Anticommutation bounds for Ising bonds with mixed axes on a sawtooth chain of 5 triangles

With Pauli matrices X, Y, Z on 11 sites, H is the sum of
−3XᵢXⱼ on i–j = 2–3, 7–9, 9–11
−2ZᵢZⱼ on i–j = 1–3, 3–5, 4–5, 5–6, 5–7, 6–7, 9–10, 10–11
−YᵢYⱼ on i–j = 1–2, 3–4, 7–8, 8–9
Bound its lowest eigenvalue E₀.

Bounds, including those on the stars' eigenvalues, are rounded outwards (lower ones down, upper ones up). Percentages come from the printed bounds.

The 15 terms alone give E₀ ≥ −3×3 − 8×2 − 4×1 = −29. If strings P anticommute in pairs, (Σ cP)² = Σ c². Split H into such groups, and add up their minima:
  −3X₂X₃ − 2Z₁Z₃ − Y₁Y₂ ≥ −√14
  −3X₇X₉ − 2Z₆Z₇ − Y₇Y₈ ≥ −√14
  −3X₉X₁₁ − 2Z₉Z₁₀ − Y₈Y₉ ≥ −√14
  −2Z₄Z₅ − Y₃Y₄ ≥ −√5
  the 4 terms left, one by one, ≥ −8
So E₀ ≥ −3×√14 − 4×2 − √5 ≥ −21.462.

Halving some terms between two groups does better:
  −1.5X₂X₃ − 2Z₁Z₃ − Y₁Y₂ ≥ −√7.25
  −1.5X₂X₃ − 2Z₃Z₅ − 0.5Y₃Y₄ ≥ −√6.5
  −1.5X₇X₉ − 2Z₅Z₇ − 0.5Y₇Y₈ ≥ −√6.5
  −1.5X₇X₉ − 2Z₆Z₇ − 0.5Y₇Y₈ ≥ −√6.5
  −1.5X₉X₁₁ − 2Z₉Z₁₀ − Y₈Y₉ ≥ −√7.25
  −1.5X₉X₁₁ − 2Z₁₀Z₁₁ ≥ −2.5
  −2Z₄Z₅ − 0.5Y₃Y₄ ≥ −√4.25
  −2Z₅Z₆ ≥ −2
So E₀ ≥ −2×√7.25 − 3×√6.5 − 2.5 − √4.25 − 2 ≥ −19.596.

Or split H into stars, each with half of each of one site's bonds. Their lowest eigenvalues are at least −1.119 for {1,4}, −1.582 for {2}, −2.55 for {3,7}, −4 for {5}, −2 for {6,10}, −1 for {8}, −3.202 for {9} and −1.803 for {11}, so E₀ ≥ −22.925.

From above, take a stabilizer state with Z₁Z₃ = Z₃Z₅ = Z₄Z₅ = Z₅Z₆ = Z₅Z₇ = Z₉Z₁₀ = Z₁₀Z₁₁ = +1. Then Z₆Z₇ = Z₅Z₆·Z₅Z₇ = +1. The other 7 terms average 0, as each anticommutes with one of these (X₂X₃ with Z₁Z₃, X₇X₉ with Z₅Z₇, X₉X₁₁ with Z₉Z₁₀, Y₁Y₂ with Z₁Z₃, Y₃Y₄ with Z₁Z₃, Y₇Y₈ with Z₅Z₇, Y₈Y₉ with Z₉Z₁₀). So E₀ ≤ −8×2 = −16.

A Lanczos vector on 2048 states certifies E₀ ≤ −19.31872. Relative to that upper bound, the groups are 1.4% off, the stars 19% and the stabilizer state 17%. A moment bound minimizes ⟨H⟩ requiring only ⟨O†O⟩ ≥ 0, for O in the span of 1 and:
  the 33 single Paulis (50 moments after symmetry): no gain over −29
  the 15 terms, knowing only which anticommute (Lovász): E₀ ≥ −19.592, 1.4% off
  the terms, with their true products (98 moments): E₀ ≥ −19.592, 1.4% off
  + all strings on a site or bond (258 moments, 0.1 s): E₀ ≥ −19.388, 0.36% off
  + products of touching terms (427 moments, 0.2 s): E₀ ≥ −19.31873, <0.001% off
  + products of any two terms (1019 moments, 0.9 s): E₀ ≥ −19.31873, <0.001% off

Uncertified means of each type of term:
term | Lovász | last relaxation | a ground state
XX | 0.579 | 0.548 | 0.548
ZZ | 0.827 | 0.833 | 0.833
YY | 0.286 | 0.265 | 0.265